A dodecomino in the magnetic field B = 2

· · ■ · ·
■ ■ ■ ■ ·
■ ■ ■ ■ ■
· ■ ■ · ·

These unit squares have the origin at the picture's lower left corner. Bound the lowest eigenvalue λ₁ of the continuum (−i∇ − A)², with curl A = B and hard walls.

Bounds, including that on |A|, are rounded outwards (lower ones down, upper ones up). Percentages come from the printed bounds.

The flux is 2×12/2π = 3.82 quanta. Take A = B(−0.6y + 1.2, 0.4x − 0.9).

hull corner | A/B | squared
(0, 3) | (−0.6, −0.9) | 1.17
(0, 1) | (0.6, −0.9) | 1.17
(1, 0) | (1.2, −0.5) | 1.69
(3, 0) | (1.2, 0.3) | 1.53
(5, 1) | (0.6, 1.1) | 1.57
(5, 2) | (0, 1.1) | 1.21
(3, 4) | (−1.2, 0.3) | 1.53
(2, 4) | (−1.2, −0.1) | 1.45

So |A| ≤ 1.3B, and by the triangle inequality no √λₙ moves faster than 1.3 per unit of B. If the bound so carried for level n exceeds Ritz value n − 1, Lehmann–Goerisch restores tight lower bounds below n. Each step thus spends at least one level. At B = 0, where Lehmann–Goerisch starts the chain from Liu's bound on a higher level, 2.1809 ≤ λ₁ ≤ 2.1812. Each row carries one bound to the next field, checks it against the Ritz value below it, and encloses λ₁ there.

at the old B | new B | carried bound | Ritz | λ₁
λ₂₉ ≥ 40.35 | 0.06 | (√40.35 − 0.078)² ≥ 39.36 | λ₂₈ ≤ 38.60 | 2.181 to 2.182
λ₂₈ ≥ 38.22 | 0.12 | (√38.22 − 0.078)² ≥ 37.26 | λ₂₇ ≤ 36.83 | 2.182 to 2.184
λ₂₇ ≥ 36.46 | 0.14 | (√36.46 − 0.026)² ≥ 36.14 | λ₂₆ ≤ 35.69 | 2.183 to 2.184
λ₂₆ ≥ 35.18 | 0.16 | (√35.18 − 0.026)² ≥ 34.87 | λ₂₅ ≤ 34.30 | 2.184 to 2.185
λ₂₅ ≥ 33.99 | 0.2 | (√33.99 − 0.052)² ≥ 33.38 | λ₂₄ ≤ 32.69 | 2.186 to 2.187
λ₂₄ ≥ 32.43 | 0.22 | (√32.43 − 0.026)² ≥ 32.13 | λ₂₃ ≤ 31.55 | 2.187 to 2.189
λ₂₃ ≥ 31.30 | 0.3 | (√31.30 − 0.104)² ≥ 30.14 | λ₂₂ ≤ 29.81 | 2.193 to 2.195
λ₂₂ ≥ 29.57 | 0.34 | (√29.57 − 0.052)² ≥ 29.00 | λ₂₁ ≤ 28.73 | 2.197 to 2.198
λ₂₀ ≥ 28.23 | 0.4 | (√28.23 − 0.078)² ≥ 27.40 | λ₁₉ ≤ 26.94 | 2.203 to 2.205
λ₁₉ ≥ 26.80 | 0.48 | (√26.80 − 0.104)² ≥ 25.73 | λ₁₈ ≤ 25.29 | 2.213 to 2.215
λ₁₈ ≥ 25.16 | 0.52 | (√25.16 − 0.052)² ≥ 24.64 | λ₁₇ ≤ 24.31 | 2.219 to 2.221
λ₁₇ ≥ 24.16 | 0.62 | (√24.16 − 0.13)² ≥ 22.89 | λ₁₆ ≤ 22.64 | 2.236 to 2.237
λ₁₅ ≥ 21.95 | 0.74 | (√21.95 − 0.156)² ≥ 20.51 | λ₁₄ ≤ 20.19 | 2.259 to 2.260
λ₁₄ ≥ 20.16 | 0.8 | (√20.16 − 0.078)² ≥ 19.46 | λ₁₃ ≤ 19.33 | 2.272 to 2.273
λ₁₃ ≥ 19.20 | 0.94 | (√19.20 − 0.182)² ≥ 17.63 | λ₁₂ ≤ 17.54 | 2.307 to 2.308
λ₁₂ ≥ 17.46 | 1.08 | (√17.46 − 0.182)² ≥ 15.97 | λ₁₁ ≤ 15.81 | 2.347 to 2.348
λ₁₀ ≥ 15.51 | 1.24 | (√15.51 − 0.208)² ≥ 13.91 | λ₉ ≤ 13.73 | 2.399 to 2.400
λ₉ ≥ 13.65 | 1.3 | (√13.65 − 0.078)² ≥ 13.07 | λ₈ ≤ 12.89 | 2.420 to 2.421
λ₈ ≥ 12.82 | 1.36 | (√12.82 − 0.078)² ≥ 12.26 | λ₇ ≤ 12.10 | 2.442 to 2.444
λ₇ ≥ 12.04 | 1.54 | (√12.04 − 0.234)² ≥ 10.47 | λ₆ ≤ 10.31 | 2.514 to 2.516
λ₆ ≥ 10.23 | 1.64 | (√10.23 − 0.13)² ≥ 9.415 | λ₅ ≤ 9.186 | 2.558 to 2.559
λ₅ ≥ 9.149 | 1.84 | (√9.149 − 0.26)² ≥ 7.643 | λ₄ ≤ 7.574 | 2.653 to 2.654
λ₄ ≥ 7.497 | 2 | (√7.497 − 0.208)² ≥ 6.401 | λ₃ ≤ 5.823 | 2.73536 to 2.73579

After 23 steps with 2006 quintic functions (14 s), 2.73536 ≤ λ₁ ≤ 2.73579, a width of 0.077% of the magnetic shift, which is about 2.73579 − 2.1809 = 0.55489. Also 4.127 ≤ λ₂ ≤ 4.129 and 5.817 ≤ λ₃ ≤ 5.823. The Landau bound λ₁ ≥ B reaches 73% of λ₁, and the diamagnetic bound, which is the field-free 2.1809, reaches 80%. Uncertified, the field-free state has the position covariance C ≈ [0.407, 0.021; 0.021, 0.268], so its shift B² det C/tr C ≈ 0.644 in the best linear gauge is 1.16 times the true one.